One electron on the bare nuclei of C₅H₆NP (SMILES Pc1cccnc1)

The 13 nuclei of C₅H₆NP are fixed by this idealized Z-matrix, in bohr and degrees:
P1
C2 P1 3.4
C3 C2 2.65 P1 121
C4 C3 2.65 C2 120 P1 180
C5 C4 2.6 C3 118 C2 0
N6 C5 2.55 C4 124 C3 0
C7 N6 2.55 C5 117 C4 0
H8 P1 2.65 C2 98 C3 40
H9 P1 2.65 C2 99 C3 140
H10 C3 2.05 C2 121 P1 0
H11 C4 2.05 C3 121 C2 180
H12 C5 2.05 C4 121 C3 180
H13 C7 2.05 C2 121 P1 0
One nonrelativistic electron in ℝ³ has H = −½Δ − Σ Zᵢ/rᵢ in atomic units. We enclose the deepest levels of this ion, C₅H₆NP⁵⁷⁺.

Bounds are rounded outwards (lower ones down, upper ones up). Percentages come from the printed numbers.

Near a nucleus Z, the other 12 attract by Φ + U₁ + U₂ + …, where the multipole Uₗ has the angular mean square (Mₗrˡ)²/(2l+1), so M₁ is the field. Its 1s level should be near e = −Z²/2 − Φ. Distances are shown rounded, but all sums use them unrounded.
P1: Φ = 6/3.4 + 6/5.28 + 6/7.74 + 6/8.60 + 7/7.72 + 6/5.30 + 2×1/2.65 + 1/5.58 + 1/9.38 + 1/10.6 + 1/5.62 ≈ 7.725, so e ≈ −120.225. The fields, 0.52 from C2, 0.22 from C3, 0.21 from C7, 0.14 from H8 and 8 more, combine to M₁ = 1.23; M₂ = 0.203 and M₃ = 0.072.

Cutting space into disjoint balls and their exterior, with Neumann conditions, lowers every level. For a nucleus alone in a ball of radius d, the slopes of hydrogen's regular s and p solutions at Zd give floors, in units of Z²: P (d = 1) has its first two levels above −0.501×225 and −0.126×225; N (d = 0.7) has no level under −0.508×49; C (d = 0.7) has no level under −0.522×36; H (d = 0.6) has no level under −2.557. In N6's ball the others attract by at most Σ Z/(distance − 0.7) ≈ 15/7.02 + 6/3.89 + 6/4.57 + 6/3.85 + 2×6/1.85 + 1/8.32 + 1/7.26 + 1/6.62 + 1/5.69 + 1/3.19 + 1/3.18, which rounds up to 14.3. The exterior's potential is harmonic, so it is lowest on some ball's surface. For each ball, here are that attraction, the floors under its first two levels, and the floor under the potential on its surface.
ball | others | first | second | surface
P1 | 9.9 | −122.7 | −38.3 | −24.9
C2 | 17.9 | −36.7 | – | −26.5
C3 | 15.9 | −34.7 | – | −24.5
C4 | 14.9 | −33.7 | – | −23.5
C5 | 15.1 | −33.9 | – | −23.7
N6 | 14.3 | −39.2 | – | −24.3
C7 | 16.4 | −35.2 | – | −25.0
H13 (the worst H) | 14.8 | −17.4 | – | −16.5
So at most one level lies under ρ = −39.2, set by N6's first level, and the ground energy is at least −122.7, against −1682 for the united atom. The balls tried give no ρ a full hartree above the 1s levels of C and N, so those aren't enclosed.

With that count, Temple's lower bound lies about σ²/(−39.2 − e) under the energy of a trial function with variance σ². A plain 1s has σ² ≈ M₁²/Z² + 9M₂²/2Z⁴ + 45M₃²/Z⁶. The factor 1 + Σ Uₗ(1/(lZ²) + r/((l+1)Z)), over l ≤ L, cancels those multipoles and gains about 9M₁²/4Z⁴ + 15M₂²/2Z⁶ + 525M₃²/8Z⁸.
P1: σ² ≈ 1.23²/225 + 0.203²/11250 + 0.072²/253125 ≈ 0.0067, and with every remainder bounded it is at most 0.0068, costing 0.0068/81.0 = 8.4×10⁻⁵. Polarizing gains 6.7×10⁻⁵ + 2.7×10⁻⁸ + 1.3×10⁻¹⁰, and leaves σ² ≤ 4.2×10⁻⁶, 5.5×10⁻⁸, 3.3×10⁻⁸ for L = 1, 2, 3.

Temple's and Ritz's bounds take 0.1 s of interval arithmetic. The table has the level's enclosure without polarization, its widths before rounding as L grows, and the best enclosure.
level | near | L=0 | widths at L=1, 2, 3 | best | width/Φ
1 | P1 | [−120.225579, −120.225494] | 5×10⁻⁸, 6×10⁻¹⁰, 4×10⁻¹⁰ | [−120.225562011, −120.225562010] | 1×10⁻⁸%

To more digits P1's e is in [−120.2254947, −120.2254946], so level 1 lies between 6.73×10⁻⁵ and 6.75×10⁻⁵ below it. The balls' −122.7 was 2.1% too low.